Sums of squares for a spin-½ chain of period two with XZZ, X and Z terms

Each cell n ∈ ℤ has two spins ½, with Pauli matrices (Xₙ, Yₙ, Zₙ) and (X′ₙ, Y′ₙ, Z′ₙ), and

H = Σₙ [X′ₙZₙ₊₁Z′ₙ₊₁ − 0.5 XₙZ′ₙZₙ₊₁ + 0.5 X′ₙ − 0.75 Z′ₙ].

Bound the ground-state energy per cell, e, by writing H as a constant plus squares.

Bounds are rounded outwards (lower ones down, upper ones up). Gaps come from the printed numbers.

Term by term, e ≥ −2.75. Anticommuting terms do better, with a term shared among its translates where that helps: (0.5X′₁ − 0.75Z′₁)² = 0.8125 and (0.5X′₁Z₂Z′₂ + 0.5X′₂Z₃Z′₃ − 0.5X₂Z′₂Z₃)² = 0.75, so e ≥ −√0.8125 − √0.75 ≥ −1.768.

A square A†A has a nonnegative mean, and a Pauli string's lies in [−1, 1]. Write ≃ for equality once summed over translates.
A = 11 − 2iY′₁ − 9Z′₁ + 6X′₁Z₂Z′₂ has A†A = 242 + 36X′₁ − 198Z′₁ + 132X′₁Z₂Z′₂ + 24Z′₁Z₂Z′₂.
B = 11 + 2iY′₁ + 5X′₂ + 7X′₁Z₂Z′₂ − 7X₂Z′₂Z₃ has B†B = 248 + 110X′₂ + 154X′₁Z₂Z′₂ − 28Z′₁Z₂Z′₂ − 154X₂Z′₂Z₃ ≃ 248 + 110X′₁ − 154X₁Z′₁Z₂ + 154X′₁Z₂Z′₂ − 28Z′₁Z₂Z′₂.
The summand of H is then ≃ 0.00379 A†A + 0.00325 B†B − 1.72318 + 0.00606 X′₁ + 0.00042 Z′₁ + 0.0005 X₁Z′₁Z₂ − 0.00078 X′₁Z₂Z′₂ + 0.00004 Z′₁Z₂Z′₂, so e ≥ −1.73098, after subtracting the sizes of the leftover strings.

A better choice:
C = 8 + 7X′₂ + 3iY′₂ + 5X′₁Z₂Z′₂ − 3X₂Z′₂Z₃ has C†C = 156 + 112X′₂ − 42Z′₂ + 30X′₁Z₂X′₂ + 80X′₁Z₂Z′₂ − 18X₂X′₂Z₃ − 48X₂Z′₂Z₃ ≃ 156 + 112X′₁ − 42Z′₁ − 18X₁X′₁Z₂ − 48X₁Z′₁Z₂ + 30X′₁Z₂X′₂ + 80X′₁Z₂Z′₂.
D = 11 + 3X′₁ − 8Z′₁ − Z₁Z′₁ + Z′₁Z₂ + 6X′₁Z₂Z′₂ has D†D = 232 + 16Z₁ + 66X′₁ − 176Z′₁ − 16Z₂ − 22Z₁Z′₁ + 22Z′₁Z₂ + 36Z₂Z′₂ − 2Z₁Z₂ + 132X′₁Z₂Z′₂ ≃ 232 + 66X′₁ − 176Z′₁ + 14Z₁Z′₁ + 22Z′₁Z₂ − 2Z₁Z₂ + 132X′₁Z₂Z′₂.
E = 10 − X₂ − 2iY′₂ − 2Z′₁Z₂ − 4X₁Z′₁Z₂ + 7X′₁Z₂Z′₂ − 5X₂Z′₂Z₃ has E†E = 199 + 16X₁ − 20X₂ − 40Z′₁Z₂ + 10Z′₂Z₃ − 80X₁Z′₁Z₂ − 28X′₁Z₂X′₂ + 140X′₁Z₂Z′₂ + 20X₂X′₂Z₃ − 100X₂Z′₂Z₃ ≃ 199 − 4X₁ − 30Z′₁Z₂ + 20X₁X′₁Z₂ − 180X₁Z′₁Z₂ − 28X′₁Z₂X′₂ + 140X′₁Z₂Z′₂.
F = 8 + 2X′₁ − 4Z₁Z′₁ − Z′₁Z₂ − 3X₁Z′₁Z₂ + 4X′₁Z₂Z′₂ has F†F = 110 + 6X₁ + 32X′₁ − 64Z₁Z′₁ − 16Z′₁Z₂ + 16Z₂Z′₂ + 8Z₁Z₂ − 48X₁Z′₁Z₂ + 64X′₁Z₂Z′₂ ≃ 110 + 6X₁ + 32X′₁ − 48Z₁Z′₁ − 16Z′₁Z₂ + 8Z₁Z₂ − 48X₁Z′₁Z₂ + 64X′₁Z₂Z′₂.
The summand of H is then ≃ 0.00192 C†C + 0.00379 D†D + 0.00197 E†E + 0.0011 F†F − 1.69183 + 0.00128 X₁ − 0.00038 X′₁ − 0.00232 Z′₁ − 0.00026 Z₁Z′₁ − 0.00668 Z′₁Z₂ − 0.00122 Z₁Z₂ − 0.00484 X₁X′₁Z₂ − 0.00044 X₁Z′₁Z₂ − 0.00244 X′₁Z₂X′₂ − 0.00008 X′₁Z₂Z′₂, so e ≥ −1.71177, after subtracting the sizes of the leftover strings.

Matrix-product states of bond dimension χ give e ≤ −1.547 (χ = 2), −1.5721 (χ = 4) and −1.5724 (χ = 8 to 32). From its unrounded means, the best has ⟨C†C⟩ = 12.6, ⟨D†D⟩ = 11.7, ⟨E†E⟩ = 23 and ⟨F†F⟩ = 9.7. With their weights these contribute 0.024 + 0.044 + 0.045 + 0.011 = 0.124 to its excess of about 0.139 over −1.71177, and the leftover strings the rest. The best product state found has −1.4906, which puts the correlation energy at about 0.0818. Gaps to −1.5724 below are fractions of that.

A semidefinite program finds the best squares built from all strings, of limited length, in a window of sites (ordered 1, 1′, 2, …), with leftover terms of H bounded by their size:

most factors | most sites spanned | window | strings | e ≥ | gap | time
1 | 1 | 4 | 13 | −2.402 | 10× | 0.02 s
1 | 1 | 12 | 37 | −2.402 | 10× | 0.03 s
2 | 2 | 4 | 40 | −1.724 | 185% | 0.04 s
2 | 2 | 10 | 112 | −1.644 | 88% | 0.7 s
2 | 3 | 6 | 100 | −1.592 | 24% | 0.4 s
3 | 3 | 4 | 112 | −1.692 | 146% | 0.2 s
3 | 3 | 6 | 208 | −1.5800 | 9.3% | 4 s
2 | 3 | 10 | 184 | −1.583 | 13% | 5 s

So −1.5800 ≤ e ≤ −1.5724. The lower bound comes from the row (3, 3, 6), by a separate certificate that is not printed. The row (2, 3, 6) falls from −1.592 to −1.599 when the squares may not use Y′ₙZ′ₙ₊₁ anywhere, −1.599 without Y′ₙZₙ₊₁, −1.598 without X′ₙZₙ₊₁, −1.597 without Z′ₙ, −1.597 without X′ₙZ′ₙ₊₁, −1.597 without Z′ₙZₙ₊₁, −1.596 without Zₙ and −1.595 without X′ₙ. Other strings, which it uses no more than these, were not tested.

uncertified mean | best row's optimum | trial state
X′ₙZₙ₊₁Z′ₙ₊₁ | −0.509 | −0.501
XₙZ′ₙZₙ₊₁ | 0.439 | 0.419
X′ₙ | −0.540 | −0.555
Z′ₙ | 0.776 | 0.779
Xₙ | 0.461 | 0.474
ZₙZ′ₙ | 0.575 | 0.599
Z′ₙZₙ₊₁ | 0.520 | 0.557
ZₙZₙ₊₁ | 0.507 | 0.558
XₙX′ₙZₙ₊₁ | −0.303 | −0.292